The best shape of cluster for the spinless t–V model on the square lattice of staggered dimers at n = 1/2

Spinless fermions move on an infinite two-dimensional lattice with sites A and B in each cell. Each cell's bonds, with the far end's cell offset in brackets, are of three types:
  α (dimers): A–B, with t = 1, V = 1
  β (between dimers): B–A(1,0), B–A(0,1), with t = 0.5, V = 0.5
  γ (between dimers): B–A(1,1), with t = 0.5, V = 0.5
Each site has four bonds.

  H = Σ_bonds [−t T_ij + V q_i q_j],

with T_ij = c†_i c_j + h.c. and q_i = n_i − ½. There are n = 1/2 fermions per site, or 1 per cell, and e is the ground-state energy per site.

Which of these clusters of nine sites gives the highest lower bound on e? Sites are named by position, so B10 is site B of cell (1,0).
  (a) A01 B01 B10 B11 A12 B12 A21 B21 A23
  (b) A01 B01 A02 A10 B10 A11 A12 B12 A21
  (c) B01 A02 B02 A03 B10 A11 A12 A13 A20
  (d) B00 B01 A11 B11 A12 B12 B22 A23 A33
  (e) B00 A01 B01 A02 B02 B10 A11 A13 A20
  (f) A00 B00 A01 B10 A11 B11 A21 B21 A22
  (g) A00 B00 A01 B01 A02 B02 A11 B11 A12
  (h) A00 B00 A01 B01 A10 B10 A11 B11 A12
  (i) B00 A01 B01 A10 B10 A11 B11 A12 A21

Bounds are rounded outwards (lower ones down, upper ones up). Gaps come from the printed numbers.

Averaging a ground state over the lattice's symmetries keeps its energy and gives equivalent terms equal means. All sites are equivalent. So if a cluster operator h has the same total coefficient, for each type of term, as one cell of H, then 2e = ⟨h⟩, which is at least the lowest level λ of h over all sectors of particle number. Particle–hole symmetry makes a chemical potential unnecessary. A cluster's means refer to the lowest state of h, or to a mixture if there are several. A cell has one α bond, two β bonds and one γ bond, so with the sites numbered as listed, equal weights are:
cluster | bonds | shape | weight of a bond (α, β, γ) | of a site
(a) | α 12 56 78, β 45 47, γ 25 37 69 | tree | 1/3, 1, 1/3 | 2/9
(b) | α 12 45 78, β 23 26 56, γ 27 59 | tree | 1/3, 2/3, 1/2 | 2/9
(c) | α 23, β 12 16 34 37 56 59, γ 17 38 | 4-ring, five dangling sites | 1, 1/3, 1/2 | 2/9
(d) | α 34 56, β 23 45 78, γ 13 25 68 79 | 4-ring, five dangling sites | 1/2, 2/3, 1/4 | 2/9
(e) | α 23 45, β 12 34 37 67 69, γ 17 58 | 4-ring, five dangling sites | 1/2, 2/5, 1/2 | 2/9
(f) | α 12 56 78, β 23 45 67 89, γ 25 47 69 | two 4-rings, three dangling sites | 1/3, 1/2, 1/3 | 2/9
(g) | α 12 34 56 78, β 23 45 47 69 89, γ 27 49 | three 4-rings, one dangling site | 1/4, 2/5, 1/2 | 2/9
(h) | α 12 34 56 78, β 23 25 47 67 89, γ 27 49 | three 4-rings, one dangling site | 1/4, 2/5, 1/2 | 2/9
(i) | α 23 45 67, β 12 14 36 56 78 79, γ 16 38 59 | four 4-rings | 1/3, 1/3, 1/3 | 2/9

Upper bounds come from trial states. Uncorrelated sites, filled at random, have energy 0. A Hartree–Fock state with about equal densities on all sites gives e ≤ −0.6873. Separate strips holding 7/8 of the bonds, in matrix-product states of bond dimension 50, give e ≤ −0.6833. A gap is the distance from a lower bound to −0.6873, relative to the energy 0.6873 gained over the uncorrelated sites.

N lists the particle numbers in one optimal mixture, with uncertified probabilities.
cluster | equal weights | optimized weights | gap | N | seconds
(a) | −0.9669 | −0.8626 | 26% | 3 (0.19), 4 (0.31), 5 (0.31), 6 (0.19) | 0.4
(b) | −0.8688 | −0.7868 | 14% | 3 (0.50), 6 (0.50) | 0.4
(c) | −0.9635 | −0.7851 | 14% | 2 (0.018), 3 (0.357), 4 (0.124), 5 (0.124), 6 (0.358), 7 (0.018), others (0.001) | 0.5
(d) | −0.9331 | −0.7906 | 15% | 3 (0.22), 4 (0.28), 5 (0.28), 6 (0.22) | 0.5
(e) | −0.9656 | −0.8375 | 22% | 3 (0.09), 4 (0.41), 5 (0.41), 6 (0.09) | 0.3
(f) | −0.8416 | −0.7812 | 14% | 4 (0.50), 5 (0.50) | 0.3
(g) | −0.7874 | −0.7570 | 10% | 3 (0.01), 4 (0.49), 5 (0.49), 6 (0.01) | 0.5
(h) | −0.7852 | −0.7551 | 9.9% | 4 (0.50), 5 (0.50) | 0.4
(i) | −0.7985 | −0.7607 | 11% | 4 (0.50), 5 (0.50) | 0.3

Cluster (h) is best either way. More bonds do not settle it: (i) has 12, against 11 in (h). Reweighting helps (c) most, by 0.1784.

The weights of (a) round to
  h = −0.03 T_12 − 0.55 T_56 − 0.42 T_78 − 0.52 T_45 − 0.48 T_47 − 0.24 T_25 − 0.25 T_37 − 0.01 T_69 − 0.03 q_1 q_2 + 0.45 q_5 q_6 + 0.58 q_7 q_8 + 0.56 q_4 q_5 + 0.44 q_4 q_7 + 0.4 q_2 q_5 + 0.1 q_3 q_7.
With 0, 1, 2, … fermions the lowest levels are about 0.62, −0.82, −1.720, −1.724, −1.726, −1.726, −1.724, −1.720, −0.82, 0.62. The proved minimum gives e ≥ −1.7260/2 = −0.8630. A separate certificate, not shown, has less rounded coefficients, and its own minimum over all particle numbers gives −0.8626.

The weights of (g) round to
  h = −0.12 T_12 − 0.77 T_34 − 0.05 T_56 − 0.06 T_78 − 0.28 T_23 − 0.26 T_45 − 0.4 T_47 − 0.04 T_69 − 0.02 T_89 − 0.19 T_27 − 0.31 T_49 + 0.25 q_1 q_2 + 0.8 q_3 q_4 + 0.01 q_5 q_6 − 0.06 q_7 q_8 + 0.24 q_2 q_3 + 0.42 q_4 q_5 + 0.42 q_4 q_7 − 0.04 q_6 q_9 − 0.04 q_8 q_9 + 0.07 q_2 q_7 + 0.43 q_4 q_9.
The levels are about 0.62, −1.13, −1.491, −1.510, −1.514, −1.514, −1.510, −1.491, −1.13, 0.62. The proved minimum gives e ≥ −1.5141/2 ≥ −0.7571. A separate certificate with less rounded coefficients gives −0.7570.

For (h), h is the sum over rows of the coefficient times the average of the operators.
operators | equal share | mean at equal shares (uncertified) | optimized coefficient, rounded
T_ij on α bonds, total −1:
  T_12 | 1/4 | 0.79 | −0.17
  T_34 | 1/4 | 0.75 | −0.05
  T_56 | 1/4 | 0.88 | −0.11
  T_78 | 1/4 | 0.70 | −0.67
T_ij on β bonds, total −1:
  T_23 | 1/5 | 0.33 | −0.08
  T_25 | 1/5 | 0.20 | −0.13
  T_47 | 1/5 | 0.09 | −0.34
  T_67 | 1/5 | 0.28 | −0.25
  T_89 | 1/5 | 0.46 | −0.2
T_ij on γ bonds, total −0.5:
  T_27 | 1/2 | 0.35 | −0.41
  T_49 | 1/2 | 0.56 | −0.09
q_i q_j on α bonds, total 1:
  q_1 q_2 | 1/4 | −0.18 | 0.19
  q_3 q_4 | 1/4 | −0.17 | −0.1
  q_5 q_6 | 1/4 | −0.21 | 0.07
  q_7 q_8 | 1/4 | −0.16 | 0.84
q_i q_j on β bonds, total 1:
  q_2 q_3 | 1/5 | −0.06 | 0.06
  q_2 q_5 | 1/5 | −0.04 | 0.1
  q_4 q_7 | 1/5 | −0.04 | 0.36
  q_6 q_7 | 1/5 | −0.06 | 0.36
  q_8 q_9 | 1/5 | −0.10 | 0.12
q_i q_j on γ bonds, total 0.5:
  q_2 q_7 | 1/2 | −0.07 | 0.51
  q_4 q_9 | 1/2 | −0.12 | −0.01
The levels are about 0.62, −1.05, −1.37, −1.492, −1.511, −1.511, −1.492, −1.37, −1.05, 0.62. The proved minimum gives e ≥ −1.5115/2 ≥ −0.7558. A separate certificate with less rounded coefficients gives −0.7551. Equal weights let ⟨T_89⟩ exceed ⟨T_47⟩ by 0.37, and the optimum brings both to about 0.26.

The gap 0.0678 of (h) splits among the terms of H by the difference of their uncertified means:
term | coefficient per site | mean in the bound | in the best trial state | part of the gap
T_ij on α bonds | −0.5 | 0.7974 | 0.9137 | −0.0582
T_ij on β bonds | −0.5 | 0.2613 | 0.1617 | 0.0498
T_ij on γ bonds | −0.25 | 0.3568 | 0.1617 | 0.0488
q_i q_j on α bonds | 0.5 | −0.1840 | −0.2087 | −0.0124
q_i q_j on β bonds | 0.5 | −0.0538 | −0.0065 | 0.0237
q_i q_j on γ bonds | 0.25 | −0.0706 | −0.0065 | 0.0160
These approximate parts add up to 0.0677.

Two shapes can share H, each adding its own λ. Pairing (h) with (i) gives −0.7547, and pairing it with (a), (b), (c), (d), (e), (f) or (g) gains nothing at this precision.

Result: −0.7547 ≤ e ≤ −0.6873, a gap of 9.8%. The lower bound comes from pairing (h) with (i), by a separate certificate that is not shown.

With V tripled, the optimized bounds become (a) −1.2487, (b) −1.1925, (c) −1.1914, (d) −1.2018, (e) −1.2464, (f) −1.1788, (g) −1.1436, (h) −1.1383 and (i) −1.1416, so the lead is unchanged.